Lowest level of a quantum-well structure with 250 meV barriers

In this cross-section the outer rectangles reach to infinity. The inner columns are 6, 8 and 8 nm wide, and the inner rows, from the top, 8 and 6 nm high.

  1    2    3    4    5
 [6]  [7]  [8]  [9] [10]
 11  [12]  13  [14]  15
 16   17   18   19   20

Brackets mark the well material, with V = 0 and effective mass m = 0.045. Elsewhere V = 250 meV and m = 0.08. Bound the lowest level E of −∇·c∇ + V in the plane, where c = (38.1/m) meV·nm², and its binding energy below the continuum of the quantum wells. Where is the coarse lower bound's slack?

Bounds, including those on the binding energy, are rounded outwards (lower ones down, upper ones up). Gaps and binding energies come from the printed bounds.

In meV and nm, c = 846.7 in the well and 476.3 outside. Motion along any one column or row costs at least that line's one-dimensional lowest level ε.

line | well widths | ε ≥
column 1, 6, 11, 16 | 8 nm | 50.6
column 2, 7, 12, 17 | 14 nm | 23.4
column 3, 8, 13, 18 | 8 nm | 50.6
column 4, 9, 14, 19 | 14 nm | 23.4
column 5, 10, 15, 20 | 8 nm | 50.6
row 1, 2, 3, 4, 5 | no well | 250
row 6, 7, 8, 9, 10 | unbounded | 0
row 11, 12, 13, 14, 15 | 6 nm and 8 nm | 50.6
row 16, 17, 18, 19, 20 | no well | 250

The outermost lines put the continuum's edge between 50.696 and 50.697. With ε as the potential along the other axis, and the smaller c throughout, the adiabatic bound is E ≥ 37.7 by columns and 29.0 by rows. Hard walls around an 8 nm strip give E ≤ 846.7×π²/64 ≤ 130.6, too high to show binding.

Hersch's method gives each shared border its own number p, and adds p∫ψ² over that border to the energy on one side and −p∫ψ² on the other, which changes nothing in total. Each rectangle then separates into intervals with these Robin coefficients at their ends (c∂ψ/∂n + pψ = 0), and E is at least the lowest rectangle's level. The table gives each interval's two coefficients and its ground state, with rounded constants and coordinates measured within the rectangle, and adds up the exact levels, each rounded down.

rectangle | x ends: ground state | y ends: ground state | level ≥
1 | (open, −30): exp(0.0630x) | (−310, open): exp(−0.651y) | 250 − 1.9 − 201.8 = 46.3
2 | (30, −25): sinh(0.0391x + 0.72) | (−310, open): exp(−0.651y) | 250 − 0.8 − 201.8 = 47.4
3 | (25, 0): cos(0.0758(8−x)) | (−315, open): exp(−0.661y) | 250 + 2.7 − 208.4 = 44.3
4 | (0, 25): cos(0.0758x) | (−315, open): exp(−0.661y) | 250 + 2.7 − 208.4 = 44.3
5 | (−25, open): exp(−0.0525x) | (−310, open): exp(−0.651y) | 250 − 1.4 − 201.8 = 46.8
6 | (open, −65): exp(0.0768x) | (260, 310): sin(0.238(8−y) + 0.58) | −5.0 + 48.0 = 43.0
7 | (65, −10): cos(0.0936x − 0.69) | (115, 310): sin(0.205(8−y) + 0.51) | 7.4 + 35.7 = 43.1
8 | (10, −35): cosh(0.0673x + 0.18) | (235, 315): sin(0.235(8−y) + 0.56) | −3.9 + 46.6 = 42.7
9 | (35, 65): cos(0.116x − 0.34) | (80, 315): sin(0.193(8−y) + 0.48) | 11.3 + 31.6 = 42.9
10 | (−65, open): exp(−0.0768x) | (255, 310): sin(0.237(8−y) + 0.58) | −5.0 + 47.7 = 42.7
11 | (open, −175): exp(0.367x) | (120, −260): cosh(0.547y + 0.50) | 250 − 64.4 − 142.3 = 43.3
12 | (175, 185): cos(0.241x − 0.71) | (355, −115): sinh(0.0789y + 0.19) | 49.1 − 5.3 = 43.8
13 | (−185, −200): cosh(0.435x − 1.4) | (130, −235): cosh(0.494y + 0.62) | 250 − 90.0 − 116.4 = 43.6
14 | (200, 180): cos(0.207x − 0.85) | (340, −80): sin(0.0902y + 0.22) | 36.1 + 6.8 = 42.9
15 | (−180, open): exp(−0.378x) | (120, −255): cosh(0.536y + 0.51) | 250 − 68.1 − 136.9 = 45.0
16 | (open, −290): exp(0.609x) | (open, −120): exp(0.252y) | 250 − 176.6 − 30.3 = 43.1
17 | (290, 280): sin(0.348x + 0.52) | (open, −355): exp(0.745y) | 250 + 57.6 − 264.7 = 42.9
18 | (−280, −280): cosh(0.598x − 2.4) | (open, −130): exp(0.273y) | 250 − 170.3 − 35.5 = 44.2
19 | (280, 290): sin(0.282(8−x) + 0.43) | (open, −340): exp(0.714y) | 250 + 37.9 − 242.8 = 45.1
20 | (−290, open): exp(−0.609x) | (open, −120): exp(0.252y) | 250 − 176.6 − 30.3 = 43.1

Hence E ≥ 42.7, set by rectangles 8 and 10. Subdividing tightens this. Each row below uses the optimal p on its grid for the lower bound, and Rayleigh–Ritz with piecewise biquadratic functions for the upper one. Those end in exponential tails.

parts per inner side | per open side | numbers p | lower | upper | gap/binding | time
1 | 1 | 31 | 43.06 | 46.30 | 53% | 9 ms
2 | 2 | 142 | 43.99 | 44.78 | 13% | 20 ms
4 | 4 | 604 | 44.38 | 44.57 | 3.1% | 50 ms
8 | 8 | 2488 | 44.500 | 44.547 | 0.76% | 0.2 s
16 | 17 | 10676 | 44.532 | 44.545 | 0.21% | 1.6 s

It binds by 6.151 to 6.165 meV (the table divides by the first), where the adiabatic bound allows 13.0 and the certificate 8.0.

With undivided rectangles, the best p makes all 20 levels equal, and their Lagrange multipliers act as probabilities. On the best trial state the 20 inequalities have a total slack of 44.545 − 43.06 ≈ 1.5. The shares, uncertified, are:

rectangle | multiplier | trial probability | slack
9 | 26.8% | 28.1% | 9.2%
8 | 19.6% | 20.1% | 5.3%
10 | 17.1% | 15.8% | 6.8%
7 | 9.8% | 10.6% | 3.0%
14 | 10.6% | 9.0% | 8.6%
6 | 7.6% | 7.7% | 2.3%
12 | 2.8% | 2.5% | 4.1%
13 | 1.4% | 1.6% | 22.3%
15 | 1.0% | 1.1% | 26.2%
4 | 0.7% | 0.8% | <0.1%
3 | 0.7% | 0.7% | <0.1%
5 | 0.6% | 0.6% | 0.1%
11 | 0.4% | 0.5% | 10.6%
18 | <0.1% | <0.1% | 0.5%
the other six together | 0.9% | 0.9% | 1.0%